Rydberg blockade on a 12-site patch of the honeycomb lattice, at detuning Δ = 0

12 atoms sit on a triangular grid of spacing 1 (dots are empty):
   .   1   2
 3   4   .   5
   .   6   7
 8   9   .  10
   .  11  12
A radius of 1.3 blockades 13 pairs: 1–2, 1–4, 2–5, 3–4, 4–6, 5–7, 6–7, 6–9, 7–10, 8–9, 9–11, 10–12, 11–12. No such pair may be doubly excited. In units of half the Rabi frequency, H = −Σ σˣᵢ − Δk on the allowed configurations, where k counts excited atoms and Δ = 0. Bound the lowest energy E₀.

Bounds, including those on Hψ/ψ, ⟨k⟩ and the cliques' levels, are rounded outwards (lower ones down, upper ones up). Widths come from the printed bounds.

Keeping the blockade only inside the cliques {1,2}, {3,4}, {5}, {6,7}, {8,9}, {10}, {11,12} enlarges the space, which can only lower the energy. Each clique is then a superatom whose drive grows as √size, with lowest level −√2 > −1.415 and −√1 = −1, so E₀ ≥ −5×1.415 − 2×1 = −9.075.

Off-diagonal elements are ≤ 0, so E₀ ≥ min Hψ/ψ for any ψ > 0 (Barta). The N(k) configurations with k excitations leave at most F(k) atoms free to be excited. Take ψ = 0.76ᵏ. Then Hψ/ψ (last column) is lowest for an excited set that leaves the most free:
k | N | such a set | its free atoms | F | −k/0.76 − 0.76F ≥
0 | 1 | {} | {1…12} | 12 | −9.12
1 | 12 | {3} | {1,2,5…12} | 10 | −8.92
2 | 53 | {1,3} | {5…12} | 8 | −8.72
3 | 108 | {1,3,5} | {6,8…12} | 6 | −8.51
4 | 104 | {1,3,5,6} | {8,10,11,12} | 4 | −8.31
5 | 45 | {1,3,5,6,8} | {10,11,12} | 3 | −8.86
6 | 9 | {1,3,5,6,8,10} | {11} | 1 | −8.66
7 | 1 | {1,3,5,6,8,10,11} | {} | 0 | −9.22
So this ψ gives E₀ ≥ −9.22. From above, ψ = 0.65ᵏ weights the rows by N×0.4225ᵏ ≈ 1, 5.07, 9.46, 8.15, 3.31, 0.606, 0.0512, 0.00240. The unrounded weights give ⟨k⟩ ≥ 2.352, so E₀ ≤ −(2/0.65)⟨k⟩ ≤ −7.23.

Now let ψ be any function of k. Barta gives E₀ ≥ −8.59 if every ratio r(k) = ψ(k+1)/ψ(k) has F(k)r(k) ≤ 8.59 − k/r(k−1). Rounding each down:
  r(0) = 8.59/12 → 0.715
  r(1) = (8.59 − 1/0.715)/10 → 0.719
  r(2) = (8.59 − 2/0.719)/8 → 0.726
  r(3) = (8.59 − 3/0.726)/6 → 0.742
  r(4) = (8.59 − 4/0.742)/4 → 0.799
  r(5) = (8.59 − 5/0.799)/3 → 0.777
  r(6) = (8.59 − 6/0.777)/1 → 0.867
and finally 8.59 − 7/0.867 ≈ 0.52 ≥ 0. This is a tridiagonal eigenproblem with squared off-diagonals (k+1)F(k) = 12, 20, 24, 24, 20, 18, 7. Rayleigh's upper bound replaces F(k) by its mean (k+1)N(k+1)/N(k), giving 12, 2²×53/12 ≈ 17.7, 3²×108/53 ≈ 18.3, 4²×104/108 ≈ 15.4, 5²×45/104 ≈ 10.8, 6²×9/45 ≈ 7.20, 7²×1/9 ≈ 5.44.

Or each excited atom brings its own factor:
atoms | neighbours | factor | true occupation ≈
3, 8 | 3: {4} | 0.81 | 0.44
1, 11 | 1: {2,4} | 0.81 | 0.34
2, 12 | 2: {1,5} | 0.58 | 0.10
5, 10 | 5: {2,7} | 0.81 | 0.32
4, 9 | 4: {1,3,6} | 0.58 | 0.04
6 | 6: {4,7,9} | 0.81 | 0.34
7 | 7: {5,6,10} | 0.58 | 0.06
Of the 333 configurations, none is worse than the first of these three:
  {1,3,5,6,8,10,11} excited, none free: −7/0.81 ≥ −8.642
  {2,4,7,9,12} excited, none free: −5/0.58 ≥ −8.621
  none excited, all free: −7×0.81 − 5×0.58 ≥ −8.570
So E₀ ≥ −8.642, against −9.22 with one factor.

Barta's and Rayleigh's bounds, each optimized separately, with parameters counted after symmetry and widths relative to the 7.5091 that driving provably gains:
  ψ(k), from the two tridiagonal eigenvalues (7 parameters): [−8.5852, −7.2609], 18%
  a factor per excited atom (7 parameters): [−8.6024, −7.4860], 15%
  × a function of k (13 parameters): [−8.1127, −7.4917], 8.3%
  × a factor per free atom (19 parameters): [−7.6106, −7.5073], 1.4%
  × pair factors at distance 2 in the blockade graph (26 parameters): [−7.5793, −7.5077], 0.95%
  eigenvector (all 333 configurations): [−7.5092, −7.5091]

Elsewhere ψ(k) gives [−2.70, −2.57] at Δ = −4, [−17.64, −16.15] at Δ = 2 and [−140.36, −140.27] at Δ = 20. For large Δ the ends approach −7Δ − 7/Δ and −7Δ − 5.44/Δ.